Torsional levels of (Z)-acetaldoxime

Let φ be the C–N–O–H dihedral angle of (Z)-acetaldoxime (SMILES C/C=N\O). In cm⁻¹, on 2π-periodic functions,

H = −(d/dφ)F(d/dφ) + V, F = 20.6 + 0.6 cos φ,
V = 1858 + 1058 cos φ − 868 cos 2φ + 10 cos 3φ + 62 cos 4φ + 36 cos 5φ + 52 cos 6φ.

V was fitted to MP2/def2-TZVPP energies along a relaxed scan (rms error 40 cm⁻¹), and F to the inverse reduced moment of inertia; the rounded numbers define H. Let E₀ < E₁ < … be the levels whose states are even in φ. Bound the ground level E₀ and the spacings above it, and find what they prove about the shape of (Z)-acetaldoxime. All claims are about this model, not about experiment.

Bounds, including derived ones, the tabulated min U and any figure marked "at least", are rounded outwards (lower ones down, upper ones up). Percentages come from the printed numbers.

Between 0° and 180°, V peaks at 0° (2208.0) and 72° (2950.4). The well at 19° has V = 2170.52 and V″ = 2323.8, so its harmonic quantum is √(2·21.167·2323.8) = 313.65 and its harmonic ground level 2327.35. The well at 180° has V = 0.00 and V″ = 2656.0, so its harmonic quantum is √(2·20.000·2656.0) = 325.94 and its harmonic ground level 162.97.

For any S(φ), Barta's inequality with exp S gives E₀ ≥ min U, where U = V − (FS′)′ − FS′². A cosine series S makes U a polynomial in cos φ, whose minimum is checked by Sturm's theorem.

S = −8.6 cos φ gives U ≈ 1096.21 + 869.75 cos φ − 111.37 cos 2φ + 21.09 cos 3φ + 62.00 cos 4φ + 36.00 cos 5φ + 52.00 cos 6φ, with the minima 1609 at 45° and 166.02 at 167°.

S = −11.25 cos φ − 0.64 cos 2φ gives a U with the minima 169.53 at 82° and 168.91 at 167°.

S = −1.62517 cos φ + 4.2013 cos 2φ + 1.0726 cos 3φ gives a U with the minima 175.089 at 37°, 175.077 at 138° and 175.075 at 168°.

cosines in S | best min U found | distance to the upper bound 175.553678, relative to the zero-point energy 176 | time
1 | 166.0 | 5.4% | 80 ms
2 | 168.9 | 3.8% | 100 ms
3 | 175.07 | 0.27% | 200 ms
4 | 175.45 | 0.059% | 200 ms
6 | 175.5514 | 0.0013% | 500 ms
8 | 175.553586 | 5.2×10⁻⁵% | 800 ms

Excited levels need another argument. Keep cos mφ for m ≤ M. Within the omitted waves H ≥ 20m², and only the first 6 of them couple back, so a finite matrix bounds every level from below. That floor passes E₃ only from m ≈ √(2257/20) = 10.6. The upper ends are Ritz values, and the results after this table use M = 24. Rows that would repeat the one above are left out.

M | E₀ | E₃ | time
8 | [175.42, 175.64] | [1909, 2258] | 8 ms
12 | [175.55349, 175.55409] | [2256.9586, 2256.9636] | 10 ms
16 | [175.553677, 175.553679] | [2256.962698, 2256.962699] | 10 ms
20 | [175.553677, 175.553678] | [2256.962698, 2256.962699] | 20 ms

In this table Barta's bound with 4 cosines is passed at M = 12. The lowest harmonic level, 162.97, is too low by at least 12.

With E₁ in [920.4396, 920.4397], the spacing E₁ − E₀ is 744.88 to 744.89. The same truncation works in the other sector, where the bounds are subtracted before rounding. Among sin mφ, the lowest level is 364.89 to 364.90 above E₀. E₀ is about 2032.4 below the lowest peak, at 0°.

Which levels belong to the well at 19°? A Ritz vector's residual, over the certified distance to the neighbouring levels, bounds the error in any probability (Davis–Kahan), here by 5×10⁻⁶. The weights from 0° to 72°, with its symmetric images, are:

level | energy | weight
E₀ | [175.553677, 175.553678] | ≤ 0.001
E₁ | [920.4396, 920.4397] | ≤ 0.001
E₂ | [1655.5203, 1655.5204] | ≤ 0.001
E₃ | [2256.962698, 2256.962699] | ≥ 0.999

So E₃ is the first of these levels to lie mostly in that range, and it is below the well's rim, 2950.4. That conformer of (Z)-acetaldoxime is 2081.4 to 2081.5 cm⁻¹ above the ground level. Against the well at 180°, the minima alone would say 2170.52, and the harmonic levels 2164.38.

Gaps and ratios use the printed bounds unless stated. Intermediate decimals and uncertified values are each rounded from full precision, but the harmonic levels and the differences between wells use the printed ones.